Barta's bound for the XXZ model on a 12-site fragment of the honeycomb lattice

For 12 spins 1/2, H = Σ (SᵢˣSⱼˣ + SᵢʸSⱼʸ + 0.5 SᵢᶻSⱼᶻ) over 11 bonds: 1–3, 2–5, 3–6, 4–5, 4–7, 6–7, 6–8, 7–9, 8–11, 9–10, 10–12. Bound the lowest energy E with total Sᶻ = 0, and the step from E to the lowest energy with Sᶻ = 1.

Bounds are rounded outwards (lower ones down, upper ones up) unless marked “about”, and the stars' minima are rounded down. Errors and the step's range come from the printed bounds.

Rotating the sublattice {3,5,7,8,10} by π about z (Marshall) makes every exchange element −1/2, so E ≥ min Hψ/ψ for any ψ > 0 on the 924 configurations with 6 spins down. If a counts antiparallel bonds, ψ = 1 has Hψ/ψ = 1.375 − 0.75a. As a is at most 10 and averages 11×2×6×6/(12×11) = 6, −6.125 ≤ E ≤ −3.125.

Take ψ = tᵃ with t = 1.31. Exchanging an antiparallel bond's spins adds −½t^(the change in a) to the diagonal energy. The worst configuration at each a:
a | configurations | down spins of the worst | Hψ/ψ
10 | 14 | {1,5,6,7,10,11} | −1.125 − ½(8t⁻¹ + 2t⁻²) ≥ −4.762
9 | 48 | {2,3,4,8,9,10} | −0.875 − ½(2t + 6t⁻¹ + t⁻²) ≥ −4.767
8 | 96 | {3,4,5,8,9,10} | −0.625 − ½(4t + 4t⁻¹) ≥ −4.772
7 | 184 | {3,4,5,6,8,10} | −0.375 − ½(t² + 4t + 1 + t⁻¹) ≥ −4.735
6 | 236 | {2,3,5,6,8,10} | −0.125 − ½(t⁴ + t² + 2t + 1 + t⁻¹) ≥ −4.648
5 | 184 | {1,4,5,7,9,11} | 0.125 − ½(t⁴ + t² + 3t) ≥ −4.171
4 | 100 | {1,2,3,6,7,9} | 0.375 − ½(2t³ + t² + t) ≥ −3.387
3 | 56 | {1,2,3,5,6,8} | 0.625 − ½(t⁴ + t² + t) ≥ −2.361
2 | 6 | {2,4,5,7,9,10} | 0.875 − ½(t⁴ + t) ≥ −1.253
So E ≥ −4.772. Raising t worsens the row a = 8, and lowering it a = 9. Numerically, those values of a hold 29% and 30% of the true state's weight.

For comparison, a star of d bonds with Sᶻ = m has its lowest level at −Δ/4 − ½√((d+1)²/4 + (Δ² − 1)m²) if |m| ≤ (d − 1)/2, where Δ = 0.5 is the zz coupling. Its polarized states, at Δd/4, lie higher. H is the sum of the stars of 2 and 3 bonds around {3,5,7,8,10}, with the minima −0.125 − ½√(1.5² − 0.75×0.5²) and −0.125 − 4/4, so E ≥ −4×0.844 − 1.125 = −4.501.

The eigenvector certifies −4.22624 ≤ E ≤ −4.22623. Barta's and Rayleigh's bounds, each optimized, with parameters counted after symmetry and errors relative to that upper end:
  tᵃ (1 parameter): −4.770 (13%) and −3.981 (5.8%)
  a factor per bond (6 parameters): −4.499 (6.5%) and −4.158 (1.6%)
  + pairs at distance 2 (13 parameters): −4.352 (3.0%) and −4.216 (0.24%)
  + all pairs (23 parameters): −4.283 (1.3%) and −4.2233 (0.069%)
Rayleigh's best t is about 1.515, and at its unrounded value Barta's bound is about −6.3.

With 5 spins down, such functions give [−4.227, −4.1564]. So by them alone the step lies between −4.227 + 4.2233 = −0.0037 and −4.1564 + 4.283 = 0.1266, which doesn't even show its sign. That sector's eigenvector certifies [−4.15861, −4.15860], and the two eigenvectors narrow the difference to [0.06762, 0.06764].